Bazley's bounds for two electrons on a 3-sphere

Two electrons on the surface of a 3-sphere in ℝ⁴ have H = −½(∇₁² + ∇₂²) + V, with V = 3/r along the chord r, for unit radius. For a radius of 3 bohr the energy is E/9 hartree. E is the third level of symmetry ³D°, whose states are functions of r times (x₁y₂ − x₂y₁)(z₁ + z₂) + (x₁z₂ − x₂z₁)(y₁ + y₂).

Bounds are rounded outwards (lower ones down, upper ones up). Gaps and other percentages come from the printed numbers.

Write the state as f(r) times the free state with orbital momenta 1 and 2. On f, H = 11/2 + K + V, and means ⟨…⟩ have the weight r⁴(4 − r²)^(5/2) on [0, 2]. Here Krᵏ = ¼k(k + 10) rᵏ − k(k + 3) rᵏ⁻², so Kr² = −10 + 6r² and Kr⁴ = −28r² + 14r⁴. ⟨Krᵏ⟩ = 0 and ⟨r⟩ = μ = (8192/2079)/π ≈ 1.254254 give ⟨r²⟩ = 5/3, ⟨r³⟩ = (24/13)μ, ⟨r⁴⟩ = 10/3, ⟨r⁵⟩ = (256/65)μ, ⟨r⁶⟩ = 15/2, ⟨r⁷⟩ = (2048/221)μ, ⟨r⁸⟩ = 55/3 and ⟨r⁹⟩ = (98304/4199)μ.

K has eigenfunctions f₀ = 1, f₁ = 1 − (3/5)r² and f₂ = 1 − (7/5)r² + (2/5)r⁴, at 0, 6 and 14, and ⟨f₁²⟩ = ⟨1 − (6/5)r² + (9/25)r⁴⟩ = 1 − 2 + 6/5 = 1/5 and ⟨f₂²⟩ = ⟨1 − (14/5)r² + (69/25)r⁴ − (28/25)r⁶ + (4/25)r⁸⟩ = 1 − 14/3 + 46/5 − 42/5 + 44/15 = 1/15. If P projects on the first n, Schwarz's inequality gives Bazley's V ≥ P(PV⁻¹P)⁻¹P. K plus this smaller operator is an n × n matrix with all other levels untouched, so its levels are lower bounds. V⁻¹ = r/3 needs
⟨f₀|r|f₀⟩ = ⟨r⟩ = μ
⟨f₀|r|f₁⟩ = ⟨r − (3/5)r³⟩ = μ − (72/65)μ = −(7/65)μ
⟨f₁|r|f₁⟩ = ⟨r − (6/5)r³ + (9/25)r⁵⟩ = μ − (144/65)μ + (2304/1625)μ = (329/1625)μ
⟨f₀|r|f₂⟩ = ⟨r − (7/5)r³ + (2/5)r⁵⟩ = μ − (168/65)μ + (512/325)μ = −(3/325)μ
⟨f₁|r|f₂⟩ = ⟨r − 2r³ + (31/25)r⁵ − (6/25)r⁷⟩ = μ − (48/13)μ + (7936/1625)μ − (12288/5525)μ = −(903/27625)μ
⟨f₂|r|f₂⟩ = ⟨r − (14/5)r³ + (69/25)r⁵ − (28/25)r⁷ + (4/25)r⁹⟩ = μ − (336/65)μ + (17664/1625)μ − (57344/5525)μ + (393216/104975)μ = (2091/30875)μ.
Normalized, V⁻¹ ≈ [[0.4181, −0.1007, −0.01495], [−0.1007, 0.4232, −0.1184], [−0.01495, −0.1184, 0.4247]], which is inverted before rounding.
For n = 3, inverting and adding K gives [[2.5681, 0.6899, 0.2826], [0.6899, 8.7478, 0.7900], [0.2826, 0.7900, 16.5846]], with third eigenvalue 16.672 < 24, so E − 11/2 ≥ 16.672.

Rayleigh–Ritz in the same functions gives upper bounds. Here are the bounds on E − 11/2, with gaps relative to V's shift of this level, about 3.03.
n | lower | upper | gap
3 | 16.672 | 17.219 | 18%
4 | 16.920 | 17.051 | 4.3%
8 | 17.0177 | 17.0275 | 0.32%
16 | 17.02592 | 17.02670 | 0.026%
32 | 17.026612 | 17.026670 | 0.0019%
The last step divides the gap by 0.026/0.0019 ≈ 14 ≈ 2^3.8, and 98% of the rest is the lower bound's, measured from the middle of the final enclosure. Even functions miss the cusp f′(0)/f(0) = 3/4. Inner projections and Rayleigh–Ritz on 8 powers of r, odd ones included (30 ms), give 17.02666875971 ≤ E − 11/2 ≤ 17.02666875994. Altogether 22.52666875971 ≤ E ≤ 22.52666875994.